Glauber dynamics of a lattice gas on the breathing pyrochlore lattice

Every site of the breathing pyrochlore lattice (each site has 3 up-tetrahedron bonds and 3 down-tetrahedron bonds) has a particle (●) or none (○). A configuration's weight has a factor 1/3 per up-tetrahedron bond with both ends occupied, 0 per down-tetrahedron bond with both ends occupied and 1/3 per particle. At rate 1 each site is redrawn given the rest. Bound the generator's least nonzero decay rate Δ, for all large periodic systems whose sides are multiples of 6 cells.

All bounds and ranges are rounded outwards (lower limits down, upper ones up). The percentage width comes from the printed bounds.

Dobrushin's bound. A one-site difference between two coupled copies heals at rate 1. It spreads to a neighbour no faster than its influence, the total variation by which it changes that neighbour's law. So Δ ≥ 1 − Σ influence. Throughout, outside neighbours are treated as independent, even if shared or adjacent, which only adds cases. A site's law, as one neighbour (the partner) changes, with one row for each value of its odds:
other neighbours | odds ●:○ without the partner | P(●) if the partner is ●, ○ | influence
up-tetrahedron bond:
up-tetrahedron ●●, down-tetrahedron ●●● | 0:1 | 0, 0 | 0
up-tetrahedron ●●, down-tetrahedron ○○○ | 1:27 | 1/82, 1/28 | 27/1148
up-tetrahedron ●○, down-tetrahedron ○○○ | 1:9 | 1/28, 1/10 | 9/140
up-tetrahedron ○○, down-tetrahedron ○○○ | 1:3 | 1/10, 1/4 | 3/20
down-tetrahedron bond:
up-tetrahedron ●●●, down-tetrahedron ●● | 0:1 | 0, 0 | 0
up-tetrahedron ●●●, down-tetrahedron ○○ | 1:81 | 0, 1/82 | 1/82
up-tetrahedron ●●○, down-tetrahedron ○○ | 1:27 | 0, 1/28 | 1/28
up-tetrahedron ●○○, down-tetrahedron ○○ | 1:9 | 0, 1/10 | 1/10
up-tetrahedron ○○○, down-tetrahedron ○○ | 1:3 | 0, 1/4 | 1/4
Here 1 − (3·0.15 + 3·1/4) is −1/5, so it fails.

Pairs. Minus the generator is a sum H of projectors hₓ = 1 − (conditional average over site x), which commute unless adjacent, so H² ≥ H + Σ{h,h′} over bonds. Also {h,h′} ≥ −c(h + h′), with c the two sites' maximal correlation given the rest. The largest distinct values:
bond | their odds without each other | joint weights | c²
up-tetrahedron | 1:3, 1:3 | [[1,9], [9,27]] | 54²/(10·36·10·36) = 9/400
down-tetrahedron | 1:3, 1:3 | [[0,1], [1,3]] | 1²/(1·4·1·4) = 1/16
So the largest c on each bond equals the largest influence, and this gains nothing on Dobrushin.

Clusters. A semidefinite program shares the products in H² among the bonds and the connected sets of k sites, so that each set's Σb{h,h′} + Σah is ≥ 0 for every boundary. Then Δ ≥ 1 − Σa, summed over the sets that contain a site.
k | shapes | boundary cases | Δ ≥ (each a constant) | Δ ≥ (each a depends on the neighbours) | unknowns in the latter | seconds
2 | 2 | 23 | fails (≈ −0.20) | fails (≈ −0.014) | 10 | 0.03
3 | 3 | 145 | 0.399 | 0.449 | 41 | 0.1
4 | 6 | 734 | 0.599 | 0.617 | 92 | 1
Without the positive products of non-neighbours, k = 4 gives 0.617.

Upper bound. Δ ≤ ⟨H²⟩/⟨H⟩ for any test function. Take Σεₓuₓ, with u = 1, 0 on ●, ○ and ε having phases in multiples of π/3 whose differences have mean cosine −1/3 on up-tetrahedron bonds and −1/3 on down-tetrahedron bonds (averaging over the pattern's symmetric images gives every such bond that mean). With dₓ = hₓuₓ, the ratio is 1 + 2Σ_bonds Re(ε*ε′)⟨dd′⟩/Σ_sites |ε|²⟨d²⟩. Each average lies between its extremes over all boundary conditions of a surrounding patch:
patch | ⟨d²⟩ | ⟨dd′⟩ up-tetrahedron | ⟨dd′⟩ down-tetrahedron | Δ ≤
10 sites (0.02 s) | 0.075 to 0.171 | 0.0055 to 0.0236 | 0.0134 to 0.037 | 0.890
14 sites (0.04 s) | 0.076 to 0.161 | 0.0055 to 0.0216 | 0.0134 to 0.0345 | 0.883
20 sites (0.5 s) | 0.076 to 0.131 | 0.0055 to 0.017 | 0.0135 to 0.0301 | 0.855
Per cell, the last is 1 + (−4·0.0055 − 4·0.0135)/(4·0.131). So 0.617 ≤ Δ ≤ 0.855, a width of 28% of the upper bound.